Quenched free energy of a disordered hard-core gas on a chain

No two neighbouring sites of an infinite chain may both be occupied. A step adds a site, with weight u if occupied or v if empty. Steps are independently of type A with u = 1 or B with u = 6, with probabilities 2/3 and 1/3, and v = 1 throughout. Bound γ = lim ⟨ln Z⟩/N = −βf per step.

Bounds are rounded outwards (lower ones down, upper ones up), and the gaps between them come from the printed numbers.

The state is the last site, empty or occupied. From the old state (row) to the new (column), the transfer matrices are A = [1 1; 1 0] and B = [1 6; 1 0].

By Jensen, averaging Z itself bounds γ from above: (2/3)A + (1/3)B = [3 8; 3 0]/3 has the characteristic polynomial 3λ² − 3λ − 8 and top eigenvalue (3 + √105)/6 ≈ 2.20783, so γ ≤ 0.7921. Multiplying each type's matrix by some c > 0 only adds ⟨ln c⟩ to γ, but can improve this annealed bound (Morita). Annealing shifts the types' frequencies to 0.519 and 0.481, and c = (2, 1) counters that. It gives [5 10; 5 0]/3, with eigenvalue 10/3, and subtracting (2/3) ln 2 leaves γ ≤ 0.7419. Such weights on runs of 2, 3 and 4 steps give 0.73881, 0.73823 and 0.738101. From below, ln Z is convex in the entries' logarithms, so each entry may be replaced by its geometric mean: [1 1.817; 1 0] has eigenvalue 1.9377, and γ ≥ 0.6615.

End the product of matrices with the column e = (2, 1), which doesn't change γ. A step M after the k steps W multiplies Z by a weighted mean of the ratios of WMe's components to We's, whatever came earlier. So the mean logarithms of the least and greatest ratio bound γ.
k = 0: Ae = (3, 2): 3/2 to 2; Be = (8, 2): 2 to 4. So (2/3) ln(3/2) + (1/3) ln 2 ≤ γ ≤ (2/3) ln 2 + (1/3) ln 4, or 0.501 ≤ γ ≤ 0.925.
k = 1: AAe = (5, 3): 3/2 to 5/3; ABe = (10, 8): 10/3 to 4; BAe = (15, 3): 3/2 to 15/8; BBe = (20, 8): 5/2 to 4. So (2/3) ln(3/2) + (2/9) ln(10/3) + (1/9) ln(5/2) ≤ γ ≤ (4/9) ln(5/3) + (1/3) ln 4 + (2/9) ln(15/8), or 0.639 ≤ γ ≤ 0.829.
k = 2: AAAe = (8, 5): 8/5 to 5/3; AABe = (18, 10): 10/3 to 18/5; ABAe = (18, 15): 9/5 to 15/8; ABBe = (28, 20): 5/2 to 14/5; BAAe = (23, 5): 23/15 to 5/3; BABe = (58, 10): 10/3 to 58/15; BBAe = (33, 15): 33/20 to 15/8; BBBe = (68, 20): 5/2 to 17/5. So 0.696 ≤ γ ≤ 0.779.
k = 3: AAAAe = (13, 8): 8/5 to 13/8; AAABe = (28, 18): 7/2 to 18/5; AABAe = (33, 18): 9/5 to 11/6; AABBe = (48, 28): 8/3 to 14/5; ABAAe = (28, 23): 23/15 to 14/9; ABABe = (68, 58): 34/9 to 58/15; ABBAe = (48, 33): 33/20 to 12/7; ABBBe = (88, 68): 22/7 to 17/5; BAAAe = (38, 8): 8/5 to 38/23; BAABe = (78, 18): 78/23 to 18/5; BABAe = (108, 18): 9/5 to 54/29; BABBe = (148, 28): 74/29 to 14/5; BBAAe = (53, 23): 23/15 to 53/33; BBABe = (118, 58): 118/33 to 58/15; BBBAe = (123, 33): 33/20 to 123/68; BBBBe = (188, 68): 47/17 to 17/5. So 0.720 ≤ γ ≤ 0.756.

Gaps are relative to the plain annealed bound's excess over the last row's midpoint, 0.0540.
k | sequences | γ ≥ | γ ≤ | gap | time
3 | 16 | 0.720 | 0.756 | 67% | <0.01 s
4 | 32 | 0.730 | 0.746 | 30% | <0.01 s
5 | 64 | 0.7347 | 0.7415 | 13% | <0.01 s
6 | 128 | 0.7366 | 0.7396 | 5.6% | <0.01 s
7 | 256 | 0.7374 | 0.7387 | 2.4% | <0.01 s
8 | 512 | 0.73779 | 0.73834 | 1.0% | <0.01 s
10 | 2,048 | 0.73801 | 0.73812 | 0.20% | 0.02 s
12 | 8,192 | 0.738059 | 0.738079 | 0.037% | 0.05 s
14 | 32,768 | 0.7380672 | 0.7380708 | 0.0067% | 0.2 s
16 | 131,072 | 0.73806867 | 0.73806935 | 0.0013% | 0.8 s

The periodic chain ABA = [8 2; 7 1] grows at 0.7547 per step, above γ. Long pure stretches, with eigenvalues (1 + √5)/2 and 3, give 0.6870, below γ.